Frustrating spins 1 on a 7-site fragment of the face-centred cubic lattice

All 7 sites have spin s = 1. H = Σ J Sᵢ·Sⱼ over 13 bonds:
J = 4 on 1–2, 3–4, 3–5, 4–6, 4–7, 5–6, 5–7
J = 1 on 2–4, 2–5
J = x on 2–3, 2–6, 3–7, 6–7
As x rises from 0, bound the first point x* at which the ground state's total spin changes.

Bounds are rounded outwards (lower ones down, upper ones up), and the intercepts and slopes of the states' lines are rounded up. Percentages come from the printed bounds.

Write H = A + xB. For x ≤ 0, Lieb–Mattis applies to the sublattices {1,4,5} and {2,3,6,7}, of spins 3×1 = 3 and 4×1 = 4, so S = 1. Let E be the lowest energy with S = 1, and F that of the other 7 sectors. Certified diagonalization (<0.1 s) gives, at x = 0:
S | multiplets | energy ≥ | slope ⟨B⟩ ≤
0 | 36 | −35.133 | 0.836
1 | 91 | −40.532 | 3.001
2 | 105 | −37.047 | 3.330
3 | 84 | −29.957 | 3.948
4 | 49 | −20.474 | 3.820
The 3 sectors left out have energy ≥ −7.496.

Split B into solvable pieces, with S(…) summing spins:
  S(2,7)·S(3,6) ≥ −2×(2 + 1) = −6
So B ≥ −6. By Weyl, F ≥ −37.047 − 6x while E's state at x = 0 gives E ≤ −40.531 + 3.001x, so x* ≥ 3.484/9.001 ≥ 0.387.

E and F are concave, so they lie above their chords and below their states' lines ⟨A⟩ + x⟨B⟩. The spin holds while one of E's lines is under F's chords, and has changed once one of F's lines is under E's chords. A coarse scan first finds the spin changed at x = 3, so start there.
x = 3: E ≥ −37.417 with line −35.953 − 0.487x, and F ≥ −37.613 (S = 0) with line −30.084 − 2.509x.
  −40.531 + 3.001x minus F's chord is −3.484 at 0 and 6.085 at 3, so x* ≥ 3×3.484/9.569 ≥ 1.09.
  −30.084 − 2.509x minus E's chord is 10.448 at 0 and −0.194 at 3, so x* ≤ 3×10.448/10.642 ≤ 2.95.
x = 2: E ≥ −37.244 with line −37.671 + 0.215x, and F ≥ −35.584 (S = 0) with line −32.623 − 1.479x.
  [0, 2] is safe: at worst, where two of E's lines meet at 2.86/2.786, −37.450 < −36.297.
  −35.953 − 0.487x minus F's chord is −1.343 at 2 and 0.199 at 3, so x* ≥ 2 + 1×1.343/1.542 ≥ 2.870.
  −30.084 − 2.509x minus E's chord is 2.142 at 2 and −0.194 at 3, so x* ≤ 2 + 1×2.142/2.336 ≤ 2.917.
x = 2.9: E ≥ −37.371 with line −36.113 − 0.433x, and F ≥ −37.366 (S = 0) with line −30.33 − 2.425x.
  [2, 2.9] is safe: at worst, at 2.9, −37.368 < −37.366.
  −36.113 − 0.433x minus F's chord is −0.0027 at 2.9 and 0.201 at 3, so x* ≥ 2.9 + 0.1×0.0027/0.2037 ≥ 2.9013.
  −30.33 − 2.425x minus E's chord is 0.0085 at 2.9 and −0.188 at 3, so x* ≤ 2.9 + 0.1×0.0085/0.1965 ≤ 2.9044.

So 2.9013 ≤ x* ≤ 2.9044. The width is 0.11% of the lower end, and Weyl's bound reached 13% of that end. To first order in x, S = 0 would cross at (−35.133 + 40.532)/(3.001 − 0.836) ≈ 2.49. Classical spins start to cant near 0.873. Further diagonalization finds a ground state with S = 0 at x = 2.92, 3 and 5; S = 1 at x = 10.